12 repelling beads joined by 21 springs

Classical beads a to l move in three dimensions. Each of the springs ab, al, bc, bf, bj, cd, cj, ck, de, dg, dk, ef, fg, fl, gh, gl, hi, ij, ik, il, jk has the energy r²/2, and each of the 66 pairs of beads adds 1/r², r being their distance. Springs can cross. Enclose the lowest energy E₀.

Bounds are rounded outwards (lower ones down, upper ones up), the best c down, and energies in other dimensions up. Gaps come from the printed bounds.

For any w > 0, 1/r² ≥ m(w) − wr²/2 with m = √(2w), and equality at w = 2/r⁴. Giving each pair a weight w leaves Σ m(w) plus a quadratic form in the positions, with the matrix Ω = L − L(w), where L is the springs' graph Laplacian and L(w) that of the weights. So Ω ⪰ 0 proves E₀ ≥ Σ m(w).

Equal weights. The degrees are 2, 4, 4, 4, 2, 4, 4, 2, 4, 4, 4, 4, and det(λ − L) = λ(λ − 3)(λ² − 7λ + 8)(λ⁴ − 16λ³ + 89λ² − 198λ + 141)². Its lowest nonzero root, 1.346, must cover the eigenvalue 12w of L(w), so w = 0.1121 (rounded down) and E₀ ≥ 31.25.

Paths. There are 21, 33, 12 pairs at graph distances D = 1, 2, 3. Try w = c/D⁴. By Cauchy–Schwarz a pair's r² is at most D times the sum of r² along a shortest path, so it loads each spring there by c/D³, shared equally among such paths. The loads, divided by c, are
bf dg il: 1 + 5/8 + (32/15)/27 = 1.704
bj cd ik: 1 + (7/2)/8 + (47/30)/27 = 1.4955
bc dk ij: 1 + (7/2)/8 + (43/30)/27 = 1.4906
al ef gh: 1 + 3/8 + (38/15)/27 = 1.4688
ab de hi: 1 + 3/8 + (28/15)/27 = 1.4441
fg fl gl: 1 + 3/8 + (7/5)/27 = 1.4269
cj ck jk: 1 + 1/8 + (16/15)/27 = 1.1645
Loads up to 1 keep Ω ⪰ 0, so c ≈ 0.5869. The unrounded c gives m ≈ 1.0834, 0.2708, 0.1204 and E₀ ≥ 33.13. Testing Ω directly allows c = 0.7433, for 37.28.

Free weights. E is convex in the Gram matrix of the beads, so its minimum in 11 dimensions is easy to find, and its unrounded distances give the best w, here rounded down.
pairs | D | r | w | m
ab de hi | 1 | 1.370 | 0.567 | 1.0649
al ef gh | 1 | 1.380 | 0.551 | 1.0498
bc dk ij | 1 | 1.376 | 0.557 | 1.0555
bf dg il | 1 | 1.512 | 0.382 | 0.8741
bj cd ik | 1 | 1.386 | 0.542 | 1.0412
cj ck jk | 1 | 1.223 | 0.893 | 1.3364
fg fl gl | 1 | 1.331 | 0.636 | 1.1278
ac ek hj | 2 | 2.680 | 0.0387 | 0.2782
af eg hl | 2 | 1.866 | 0.165 | 0.5745
ag el fh | 2 | 2.587 | 0.0446 | 0.2987
ai be dh | 2 | 2.382 | 0.0621 | 0.3524
aj ce hk | 2 | 2.222 | 0.0821 | 0.4052
bd bi di | 2 | 2.109 | 0.101 | 0.4494
bg dl fi | 2 | 2.316 | 0.0694 | 0.3726
bk ci dj | 2 | 2.118 | 0.0993 | 0.4456
bl df gi | 2 | 1.717 | 0.23 | 0.6782
cf gk jl | 2 | 2.100 | 0.102 | 0.4517
cg fj kl | 2 | 2.413 | 0.0589 | 0.3432
ad bh ei | 3 | 3.100 | 0.0216 | 0.2078
ae ah eh | 3 | 3.176 | 0.0196 | 0.1980
ak ch ej | 3 | 3.069 | 0.0225 | 0.2121
cl fk gj | 3 | 2.488 | 0.0521 | 0.3228
Ω has the diagonal 0.406, 1.268, 0.659, 1.268, 0.406, 1.073, 1.073, 0.406, 1.268, 0.659, 0.659, 1.073, and exact elimination finds only the positive pivots 0.406, 0.806, 0.455, 0.899, 0.235, 0.281, 0.367, 0.114, 0.02, 0.01, 0.004. So E₀ ≥ 39.420. Weights of 14 digits (0.01 s) give 39.447391, and with the best of 150 descents in 3D,
39.447391 ≤ E₀ ≤ 39.447392.

Relative to the upper bound, the gap is 21% with equal weights, 16% with paths, 5.5% with the best c and under 0.0001% with free weights. The relaxed optimum spans 3 dimensions (numerically), with Σx² = 8.90, 8.90, 8.17 along its principal axes. The best energies found in 1D (84.5383) and in 2D (45.2465) obey the same bound.